Lattice gas on a chain with the infinite-range repulsion 216/r³, altered at short range

Each site of an infinite chain holds at most one classical particle, and every pair at distance r costs V(r) = 216/r³, except that V(1) = 8 and V(2) = 8. Bound the least energy per site, E₀, over all configurations of density θ = 4/9, 5/11, 5/9 or 3/4.

Bounds, including those on the terms of a sum, are rounded outwards (lower ones down, upper ones up). Gaps come from the printed bounds.

Number the particles along the chain. The distance from one to its k-th successor is an integer with mean k/θ. If a potential U is convex, Jensen's inequality says that it costs least when that distance takes only the two nearest integers. Summing over k gives Hubbard's lower bound.

Here V = 8, 8, 8, 27/8, 1.728, 1, … is not convex, as its second difference is −37/8 at r = 3. The greatest convex U below V differs from it in U(2) = 6.432, U(3) = 4.864 and U(4) = 3.296.

Another bound treats distances below R exactly, by a linear program over the frequencies of R-site windows. The positive tail can be dropped, or kept as a convex potential by extending it linearly inwards. For R = 3 the extension is 69/4 and 101/8 at r = 1 and 2, which leaves −37/4 and −37/8 for the windows. Hubbard's bound on the convex part is then added to theirs.

At θ = 4/9, k = 1 to 4 cost at least (3U(2) + U(3))/4 = 6.04, (U(4) + U(5))/2 = 2.512, (U(6) + 3U(7))/4 ≥ 0.7223 and U(9) ≥ 0.2962 per particle. Each further 4 in k adds 9 to the distances, and all those terms add at least 0.4650. The sum, times θ, gives E₀ ≥ 4.4602. The most even pattern, 101010100 repeated, has E ≤ 5.3490. Domains that repeat 1110001100011000 on 16/27 and 11100011000 on 11/27 of the chain do better, with E ≤ 4.6674. So Hubbard's bound leaves a gap of 4.4% of that energy. The table gives the lower bounds from windows, with their gaps.

R | tail dropped | tail kept
3 | 1.3333 (71%) | 0.7239 (84%)
6 | 3.9316 (16%) | 4.5910 (1.6%)
8 | 4.3582 (6.6%) | 4.6484 (0.41%)
10 | 4.3912 (5.9%) | 4.6619 (0.12%)

So 4.6619 ≤ E₀ ≤ 4.6674.

At θ = 5/11, k = 1 to 5 cost at least (4U(2) + U(3))/5 = 6.1184, (3U(4) + 2U(5))/5 = 2.6688, (2U(6) + 3U(7))/5 ≥ 0.77784, (U(8) + 4U(9))/5 ≥ 0.32141 and U(11) ≥ 0.16228 per particle. Each further 5 in k adds 11 to the distances, and all those terms add at least 0.33376. The sum, times θ, gives E₀ ≥ 4.7193. The most even pattern, 10101010100 repeated, has E ≤ 5.5962. Repeating 11100011000 does better, with E ≤ 4.9456. So Hubbard's bound leaves a gap of 4.6%.

R | tail dropped | tail kept
3 | 1.4545 (71%) | 0.9711 (80%)
6 | 4.1510 (16%) | 4.8762 (1.4%)
8 | 4.6292 (6.4%) | 4.9281 (0.35%)
10 | 4.6561 (5.9%) | 4.9405 (0.10%)

So 4.9405 ≤ E₀ ≤ 4.9456.

At θ = 5/9, k = 1 to 5 cost at least (U(1) + 4U(2))/5 = 6.7456, (2U(3) + 3U(4))/5 = 3.9232, (3U(5) + 2U(6))/5 = 1.4368, (4U(7) + U(8))/5 ≥ 0.58816 and U(9) ≥ 0.29629 per particle. Each further 5 in k adds 9 to the distances, and all those terms add at least 0.61070. The sum, times θ, gives E₀ ≥ 7.5559. The most even pattern, 110101010 repeated, has E ≤ 8.9761. Domains that repeat 11100111000 on 11/27 and 1110011100111000 on 16/27 of the chain do better, with E ≤ 8.2946. So Hubbard's bound leaves a gap of 8.9%.

R | tail dropped | tail kept
3 | 3.1111 (62%) | 4.3510 (48%)
6 | 7.1653 (14%) | 8.2182 (0.92%)
8 | 7.7730 (6.3%) | 8.2756 (0.23%)
10 | 7.8857 (4.9%) | 8.2890 (0.068%)

So 8.2890 ≤ E₀ ≤ 8.2946.

At θ = 3/4, k = 1 to 3 cost at least (2U(1) + U(2))/3 ≥ 7.4773, (U(2) + 2U(3))/3 ≥ 5.3866 and U(4) = 3.296 per particle. Each further 3 in k adds 4 to the distances, and all those terms add at least 3.7401. The sum, times θ, gives E₀ ≥ 14.925. The most even pattern, 1110 repeated, has E ≤ 17.337. No period of up to 18 sites does better. So Hubbard's bound leaves a gap of 14%.

R | tail dropped | tail kept
3 | 8.000 (54%) | 13.867 (20%)
6 | 15.351 (11%) | 17.316 (0.12%)
8 | 16.210 (6.5%) | 17.336 (0.0058%)
10 | 16.674 (3.8%) | 17.336 (0.0058%)

So 17.336 ≤ E₀ ≤ 17.337, which meet to within rounding.

The linear programs took 0.8 s.